Three lower bounds compared for a sech-type well in three-dimensional hyperbolic space

(a) A particle in three-dimensional hyperbolic space of curvature −1 has H = −∇² + V with V = −12 sech⁴r + sech⁶r (ħ²/2m = 1), where r is the distance from a fixed point. E₀ is its lowest energy. Bound E₀ by a solvable potential, by a factorization and by Temple's inequality.
(b) As in (a), with V = −20 sech⁴r + sech⁶r.

Bounds are rounded outwards (lower ones down, upper ones up), and energy variances are rounded up. Gaps, percentages and ratios of misses come from the rounded numbers as printed.

(a) The ground state has no node, so work among radial states. Here ∇²ψ = ψ″ + 2ψ′ coth r, with weight sinh²r. Put y = sech²r ∈ (0, 1], so that y′ = −2y tanh r, tanh²r = 1 − y and V = y³ − 12y².

The Pöschl–Teller potential V₀ = −266y/25 has levels eₙ = 1 − (9/5 − 2n)² for n < 9/10, and a continuum from 1. Since
  V − V₀ + 3/8 = 3/8 + 266y/25 − 12y² + y³ = y(1 − y)(11 − y) + (3/8 − 9y/25) ≥ 0
min–max gives E₀ ≥ −56/25 − 3/8 = −523/200.

For real W(r), integrating ‖ψ′ + Wψ‖² by parts gives H = A†A + U, with A = d/dr + W and U = V + div W − W², where div W = W′ + 2W coth r. As A†A ≥ 0, E₀ ≥ inf U, and a number lies under U if the difference can be written with no negative term. With W = (a + by) tanh r, U = 2a − a² + (a² − 2ab + a)y + (2ab − b² + 3b − 12)y² + (b² + 1)y³, and inf U is largest near a = 2.24 and b = 1.34. For W = (67/30 + 4y/3) tanh r,
  div W = 67/15 + 67y/30 + 4y² and W² = 4489/900 + 871y/900 − 188y²/45 − 16y³/9
  U = −469/900 + 1139y/900 − 172y²/45 + 25y³/9
  U + 14/25 = 7/180 + 1139y/900 − 172y²/45 + 25y³/9 = (y − 7/10)²(1/15 + 25y/9) + (7/1125 − y/450) ≥ 0
so E₀ ≥ −14/25 = −0.56.

Let E₁ be the bottom of the rest of the spectrum in this sector. The Pöschl–Teller potential V₀ = −12y has levels eₙ = 1 − (2 − 2n)² for n < 1, and a continuum from 1. Since
  V − V₀ = 12y − 12y² + y³ = y(1 − y)(11 − y) + y ≥ 0
min–max gives E₁ ≥ 1. If E₁ ≥ ρ, then (H − E₀)(H − ρ) ≥ 0, so a state of mean energy η < ρ and variance σ² gives Temple's bounds η − σ²/(ρ − η) ≤ E₀ ≤ η.

For ψ = φ = sech³r, (H + 3)ψ = (12y − 12y² + y³)φ. Averaging over the normalized φ², ⟨yⁿ⁺¹⟩/⟨yⁿ⟩ = 2(n + 2)/(2n + 7), so ⟨y⟩ = 4/7, ⟨y²⟩ = 8/21, ⟨y³⟩ = 64/231, ⟨y⁴⟩ = 640/3003, ⟨y⁵⟩ = 512/3003 and ⟨y⁶⟩ = 1024/7293. Then
  (ψ, (H + 3)ψ) = ⟨12y − 12y² + y³⟩ = 48/7 − 32/7 + 64/231 = 592/231
  ‖(H + 3)ψ‖² = ⟨144y² − 288y³ + 168y⁴ − 24y⁵ + y⁶⟩ = 384/7 − 6144/77 + 5120/143 − 4096/1001 + 1024/7293 = 353152/51051
so η = −3 + 592/231 = −101/231 and σ² = 353152/51051 − (592/231)² < 0.35. Thus E₀ ≥ −101/231 − 0.35/(1 + 101/231) > −0.681.

So −0.560 ≤ E₀ ≤ −0.437, a gap of 8.3% of the binding energy (1.48 below the continuum at 1). Numerically (uncertified) E₀ ≈ −0.4799. On the same scale the lower bounds −2.615, −0.560 and −0.681 miss it by 144%, 5.4% and 14%, and the upper by 2.9%. Here the factorization comes 0.2011/0.0801 ≈ 2.5 times closer than Temple's inequality.

(b) Put y = sech²r ∈ (0, 1], so that y′ = −2y tanh r, tanh²r = 1 − y and V = y³ − 20y².

The Pöschl–Teller potential V₀ = −285y/16 has levels eₙ = 1 − (11/4 − 2n)² for n < 11/8, and a continuum from 1. Since
  V − V₀ + 6/5 = 6/5 + 285y/16 − 20y² + y³ = (1 − y)[y(19 − y) + 19/16] + 1/80 ≥ 0
min–max gives E₀ ≥ −105/16 − 6/5 = −621/80.

With W = (a + by) tanh r, U = 2a − a² + (a² − 2ab + a)y + (2ab − b² + 3b − 20)y² + (b² + 1)y³, and inf U is largest near a = 3.27 and b = 1.77. For W = (13/4 + 9y/5) tanh r,
  div W = 13/2 + 13y/4 + 27y²/5 and W² = 169/16 + 91y/80 − 423y²/50 − 81y³/25
  U = −65/16 + 169y/80 − 307y²/50 + 106y³/25
  U + 83/20 = 7/80 + 169y/80 − 307y²/50 + 106y³/25 = (y − 3/4)²(439/4400 + 106y/25) + (529/4400)(y − 47/92)² ≥ 0
so E₀ ≥ −83/20 = −4.15.

The Pöschl–Teller potential V₀ = −20y has levels eₙ = 1 − (3 − 2n)² for n < 3/2, and a continuum from 1. Since
  V − V₀ = 20y − 20y² + y³ = y(1 − y)(19 − y) + y ≥ 0
min–max gives E₁ ≥ 0.

For ψ = φ = (sech r)^(9/2), (H + 45/4)ψ = (99y/4 − 20y² + y³)φ. Averaging over the normalized φ², ⟨yⁿ⁺¹⟩/⟨yⁿ⟩ = (2n + 7)/(2(n + 5)), so ⟨y⟩ = 7/10, ⟨y²⟩ = 21/40, ⟨y³⟩ = 33/80, ⟨y⁴⟩ = 429/1280, ⟨y⁵⟩ = 143/512 and ⟨y⁶⟩ = 2431/10240. Then
  (ψ, (H + 45/4)ψ) = ⟨99y/4 − 20y² + y³⟩ = 693/40 − 21/2 + 33/80 = 579/80
  ‖(H + 45/4)ψ‖² = ⟨9801y²/16 − 990y³ + 899y⁴/2 − 40y⁵ + y⁶⟩ = 205821/640 − 3267/8 + 385671/2560 − 715/64 + 2431/10240 = 542091/10240
so η = −45/4 + 579/80 = −321/80 and σ² = 542091/10240 − (579/80)² < 0.558. Thus E₀ ≥ −321/80 − 0.558/(321/80) > −4.152.

So −4.150 ≤ E₀ ≤ −4.012, a gap of 2.7% of the binding energy (5.05 below the continuum at 1). Numerically (uncertified) E₀ ≈ −4.0507. On the same scale the lower bounds −7.763, −4.150 and −4.152 miss it by 74%, 2.0% and 2.0%, and the upper by 0.77%.